Is there a gap in a qutrit chain with the moves 01 ↔ 10, 02 ↔ 11 and 12 ↔ 21?

Each site of an infinite chain has the states |0⟩, |1⟩, |2⟩, and H = Σhᵢ, where hᵢ acts on 2 consecutive sites as P₁ + 2P₂ + 3P₃ + (1/2)P₄, with orthogonal projectors on
P₁: |01⟩ − 3|10⟩
P₂: 3|02⟩ + |11⟩
P₃: |12⟩ − |21⟩
P₄: the span of |20⟩, |22⟩
Bound Δ, the infimum of the positive spectrum over all finite defects and domain walls between zero-energy states.

All bounds are rounded outwards (lower ones down, upper ones up). The percentage width comes from the printed bounds, as does the percentage after “at least”, which is rounded down.

The moves conserve the count N(1) + 2N(2). Up to period 3, the repeating pattern on which no term acts is 0.

Upper bounds. H maps a finite defect in such patterns only to other shapes and positions of it, and any positive level among these is at least Δ (z is the Bloch phase per step, tried at ±1). A search of hundreds of defects for low levels gave this example:
- …000 1 000… only hops, in steps of 1. On it 10H = 10 − 3z − 3z⁻¹. At z = 1 this is 2/5.

On 3 sites, h₁+h₂ splits the strings on which it acts into connected classes:
001 010 100: [[1,−3,0], [−3,10,−3], [0,−3,9]]/10, eigenvalues 0, 7/10, 13/10
002 011 020 101 110: [[18,6,0,0,0], [6,3,0,−3,0], [0,0,23,0,6], [0,−3,0,10,−3], [0,0,6,−3,11]]/10, characteristic polynomial 5000x⁵ − 32500x⁴ + 74050x³ − 68975x² + 21813x − 9, eigenvalues 0.000413, 0.678, 1.24, 2.02, …
012 021 102 111: [[16,−15,−3,0], [−15,33,0,6], [−3,0,27,6], [0,6,6,4]]/10, characteristic polynomial 500x⁴ − 4000x³ + 9245x² − 5520x + 108, eigenvalues 0.0202, 0.886, 2.81, 4.28
022 112 121 202 211: [[23,6,0,0,0], [6,17,−15,0,0], [0,−15,30,0,−15], [0,0,0,23,6], [0,0,−15,6,17]]/10, characteristic polynomial (20x² − 80x + 71)(20x³ − 140x² + 221x − 6), eigenvalues 0.0276, (20 − 3√5)/10, 2.35, (20 + 3√5)/10, …
120 201 210: [[20,0,−15], [0,6,−3], [−15,−3,24]]/10, characteristic polynomial 20x³ − 100x² + 102x − 27, eigenvalues 0.431, 0.839, 3.73
122 212 221: [[4,−3,0], [−3,6,−3], [0,−3,4]]/2, characteristic polynomial (x − 2)(2x² − 10x + 3), eigenvalues (5 − √19)/2, 2, (5 + √19)/2
200: 1/2
220 (and 1 more with this spectrum): 1

Lower bounds. Let εₘ be the least nonzero level of m consecutive terms with open ends. Terms more than 1 apart commute, so their products are ≥ 0, and ‖h‖ ≤ 3. Squaring the block and adding its translates, as Knabe did, then gives Δ ≥ (mεₘ − 3)/(m − 1), which no length below makes positive. More flexibly, a semidefinite program makes Σᵢⱼhᵢhⱼ/(m − |i − j|) − γΣhᵢ/m + Y⊗1 − 1⊗Y ≥ 0 on the block, where Y acts on the excited states of m − 1 terms, within each class of strings that they connect. Over all translates Y cancels and only distant products are missing, so H² ≥ γH and Δ ≥ γ.
m | largest matrix | εₘ ≥ | in the class of | unknowns in Y | γ | seconds
2 | 5 | 0.000413 | 002 | 5 | fails (≈ −0.83) | 0.03
3 | 12 | 0.000414 | 0002 | 58 | 0.103 | 0.1
4 | 30 | 0.000413 | 00002 | 376 | 0.259 | 0.3
5 | 76 | 0.000413 | 000002 | 2631 | 0.384 | 7
6 | 196 | 0.000413 | 0000002 | – | not run | 0.2

What mattered at m = 4. Each version of that inequality is limited by a worst block state (uncertified), whose products at distance 0, 1, … add up to about the best γ, in units of its energy. With Y = 0 it has ≈0, 1, 63, 36% of its energy on successive terms, whereas Y forces equal shares.
version | % of its energy in the leading parts of h | products by distance | γ
Y = 0 | P₁: 51, P₂: 38, P₃: 10, P₄: 1 | 1.576, −2.067, 0.032, 0.0004 | none
no products beyond distance 1 | P₄: 35, P₂: 28, P₁: 27, P₃: 10 | 1.297, −1.370 | none
full | P₄: 35, P₁: 33, P₂: 24, P₃: 8 | 1.236, −1.247, 0.181, 0.090 | 0.259

So 0.384 ≤ Δ ≤ 2/5, a width of 4.0% of the upper bound. The level ε₆ ≤ 0.000414, with ≈0, ≈0, ≈0, <1, 22, 78% of its energy on successive terms, lies at least 99% below Δ: the ends put it inside the bulk gap.